Sharing out the kinetic energy in HeH₄⁵⁺ as a piece of the face-centred cubic lattice

Nuclei 1–5, of charges 1, 1, 1, 2, 1, are fixed at (0,0,0), (0,0,2), (1,0,1), (2,1,1) and (3,2,1), in units of 1/√2. An electron in ℝ³, at distances r₁, …, r₅ from them, has H = −½Δ − 1/r₁ − 1/r₂ − 1/r₃ − 2/r₄ − 1/r₅ in atomic units. How well do fragments of fewer than 5 nuclei bound its ground energy E from below?

Bounds are rounded outwards (lower ones down, upper ones up). Gaps, and the percentages of them closed, come from the printed bounds.

The point group Cs makes the sites within {1,2} equivalent. The distances are
site | to 1 | to 2 | to 3 | to 4 | to 5
1 | 0 | 1.41 | 1 | 1.73 | 2.65
3 | 1 | 1 | 0 | 1 | 2
4 | 1.73 | 1.73 | 1 | 0 | 1
5 | 2.65 | 2.65 | 2 | 1 | 0

If H is an average of Hamiltonians with charges on fewer sites, E is at least the average of their ground energies, since H's ground state is a trial state for each of these fragments. If each fragment's weight is shared among its images under Cs, it's enough to match the total charges 2 on {1,2}, 1 on {3}, 2 on {4} and 1 on {5}. Single atoms do best with charge 6 each and the weights 1/3, 1/6, 1/3 and 1/6, which gives E ≥ −18. For more sites, a search with linear programs picks weights, and charges in steps of 0.5. Pairs are certified in spheroidal coordinates, larger fragments by Birman–Schwinger.

With nearest-neighbour pairs:
−½Δ − 4/r₁ − 2/r₃ (sites 1 apart) ≥ −10.049, weight 1/2
−½Δ − 4/r₄ − 2/r₅ (sites 1 apart) ≥ −10.049, weight 1/2
The charges add up: (1/2)(4) = 2 on {1,2}; (1/2)(2) = 1 on {3}; (1/2)(4) = 2 on {4}; (1/2)(2) = 1 on {5}. So E ≥ −(1/2)(10.049) − (1/2)(10.049) ≥ −10.049.

With all pairs:
−½Δ − 3/r₁ − 3/r₄ (sites 1.73 apart) ≥ −6.425, weight 2/3
−½Δ − 3/r₃ − 3/r₅ (sites 2 apart) ≥ −6.108, weight 1/3
The charges add up: (2/3)(3) = 2 on {1,2}; (1/3)(3) = 1 on {3}; (2/3)(3) = 2 on {4}; (1/3)(3) = 1 on {5}. So E ≥ −(2/3)(6.425) − (1/3)(6.108) ≥ −6.320.

With triples:
−½Δ − 2/r₁ − 2/r₂ − 2.5/r₄ (sites 1.41, 1.73, 1.73 apart) ≥ −5.688, weight 1/2
−½Δ − 2/r₃ − 1.5/r₄ − 2/r₅ (sites 1, 2, 1 apart) ≥ −5.184, weight 1/2
The charges add up: (1/2)(4) = 2 on {1,2}; (1/2)(2) = 1 on {3}; (1/2)(2.5) + (1/2)(1.5) = 2 on {4}; (1/2)(2) = 1 on {5}. So E ≥ −(1/2)(5.688) − (1/2)(5.184) ≥ −5.436.

With quadruples:
−½Δ − 1/r₁ − 1/r₂ − 0.5/r₃ − 2/r₄ (sites 1.41, 1, 1.73, 1, 1.73, 1 apart) ≥ −3.792, weight 4/15
−½Δ − 1/r₁ − 1/r₂ − 1/r₃ − 2/r₄ ≥ −4.428, weight 1/15
−½Δ − 2/r₁ − 2/r₂ − 2/r₄ − 1.5/r₅ (sites 1.41, 1.73, 2.65, 1.73, 2.65, 1 apart) ≥ −5.962, weight 2/15
−½Δ − 1.5/r₁ − 1.5/r₃ − 2/r₄ − 1.5/r₅ (sites 1, 1.73, 2.65, 1, 2, 1 apart) ≥ −5.959, weight 8/15
The charges add up: (4/15)(2) + (1/15)(2) + (2/15)(4) + (8/15)(1.5) = 2 on {1,2}; (4/15)(0.5) + (1/15)(1) + (8/15)(1.5) = 1 on {3}; (4/15)(2) + (1/15)(2) + (2/15)(2) + (8/15)(2) = 2 on {4}; (2/15)(1.5) + (8/15)(1.5) = 1 on {5}. So E ≥ −(4/15)(3.792) − (1/15)(4.428) − (2/15)(5.962) − (8/15)(5.959) ≥ −5.280.

All 5 nuclei together, with 10 Sturmian shells each, give −5.217 ≤ E ≤ −5.193 in 1.3 s. Gaps are measured from −5.193.
fragments | site sets tried | lower | gap/(−E) | previous gap closed | added time
atoms | 4 | −18 | 247% | – | –
nearest-neighbour pairs | 3 | −10.049 | 94% | 62% | 0.2 s
all pairs | 7 | −6.320 | 22% | 77% | 0.2 s
triples | 7 | −5.436 | 4.7% | 78% | 5.6 s
quadruples | 4 | −5.280 | 1.7% | 64% | 13 s

By weight, the chosen pairs are 1.82 apart, against 1.62 over all 10 pairs. Searching again without one pair and its equivalents takes −6.320 to −7.709 for {1,4} and −6.761 for {3,5}. The pair bound lets each fragment choose its own state, with these uncertified moments:
state | ⟨−½Δ⟩ | ⟨1/r⟩ at 1,2 | ⟨1/r⟩ at 3 | ⟨1/r⟩ at 4 | ⟨1/r⟩ at 5
{1,4}, charges 3, 3 | 4.00 | 1.74 | – | 1.74 | –
{3,5}, charges 3, 3 | 4.13 | – | 1.71 | – | 1.71
all 5 | 2.1 | 0.681 | 1.21 | 1.95 | 0.867
On average they pay 4.04 of kinetic energy for 10.4 of attraction, where the real state pays 2.1 for 7.3.

The nuclei repel by at least 10.27, so the −10.049 from nearest-neighbour pairs, unlike the atoms' bound, puts this geometry above −2, the energy of He⁺ and 4 distant bare nuclei.